Is the ground state in a magnetic field rotationally symmetric?

(a) A particle in the plane has H = −∇² − BL + B²r²/4 + v, with L its angular momentum, B = 6 and v = r⁴/2 + 1/r². Let E(m) be its lowest energy with L = m. Without a field the ground state has m = 0. Prove or refute that it still has.
(b) As in (a), with v = 4r⁴ + 1/r².

Bounds are rounded outwards (lower ones down, upper ones up). Differences and percentages come from the rounded numbers as printed.

(a) For ψ = rᵐe^(imθ)f(r) with m ≥ 0, f is a radial function in 2m + 2 dimensions with V = v + B²r²/4 − mB, and E(−m) = E(m) + 2mB.

For m = 3, V = r⁴/2 + 9r² − 18 + 1/r². Take f = φ = e^(−3r²/2), so that f′/φ = −3r. Averaging over the normalized φ², ⟨rⁿ⁺²⟩/⟨rⁿ⟩ = (n + 8)/6, so ⟨1/r²⟩ = 1, ⟨r²⟩ = 4/3 and ⟨r⁴⟩ = 20/9. Then
  kinetic = ⟨9r²⟩ = 12
  potential = ⟨r⁴/2 + 9r² − 18 + 1/r²⟩ = 10/9 + 12 − 18 + 1 = −35/9
and E(3) ≤ 12 − 35/9 = 73/9 < 8.12.

For m = 0, V = r⁴/2 + 9r² + 1/r². For real W(r), integrating ‖ψ′ + Wψ‖² by parts gives H = A†A + U, with A = d/dr + W and U = V + div W − W², where div W = W′ + W/r (it is enough to treat ψ that vanish near r = 0). As A†A ≥ 0, E(0) ≥ inf U, and a number lies under U if the difference can be written with no negative term. With W = ar, U = r⁴/2 + (9 − a²)r² + 2a + 1/r², and inf U is largest near a = 2.17. For W = 2r,
  div W = 4 and W² = 4r²
  U = r⁴/2 + 5r² + 4 + 1/r²
  r²(U − 17/2) = r⁶/2 + 5r⁴ − 9r²/2 + 1 = (r² − 1/2)²(r²/2 + 39/16) + (49/16)(r² − 5/14)² ≥ 0
so E(0) ≥ 17/2 = 8.5.

So the claim is false. Uncertified, the levels for m = 0 to 5 are 12.315, 8.916, 8.124, 8.067, 8.314 and 8.740. The proved E(0) − E(3) ≥ 8.5 − 8.12 = 0.38 is 8.9% of the numerical difference.

(b) For m = 1, V = 4r⁴ + 9r² − 6 + 1/r². Take f = φ = √r·e^(−2r²), so that f′/φ = 1/(2r) − 4r. Averaging over the normalized φ², ⟨rⁿ⁺²⟩/⟨rⁿ⟩ = (n + 5)/8, so ⟨1/r²⟩ = 8/3, ⟨r²⟩ = 5/8 and ⟨r⁴⟩ = 35/64. Then
  kinetic = ⟨16r² − 4 + 1/(4r²)⟩ = 10 − 4 + 2/3 = 20/3
  potential = ⟨4r⁴ + 9r² − 6 + 1/r²⟩ = 35/16 + 45/8 − 6 + 8/3 = 215/48
and E(1) ≤ 20/3 + 215/48 = 535/48 < 11.15.

For m = 0, V = 4r⁴ + 9r² + 1/r². With W = br + a/r, U = 4r⁴ + (9 − b²)r² + 2b − 2ab + (1 − a²)/r², and inf U is largest near a = −1.00 and b = 3.66. For W = 7r/2 − 1/r,
  div W = 7 and W² = 49r²/4 − 7 + 1/r²
  U = 4r⁴ − 13r²/4 + 14
  U − 40/3 = 4r⁴ − 13r²/4 + 2/3 = 4(r² − 13/32)² + 5/768 ≥ 0
so E(0) ≥ 40/3 > 13.33.

So the claim is false. Uncertified, the levels for m = 0 to 3 are 13.970, 11.121, 11.593 and 13.208. The proved E(0) − E(1) ≥ 13.33 − 11.15 = 2.18 is 77% of the numerical difference.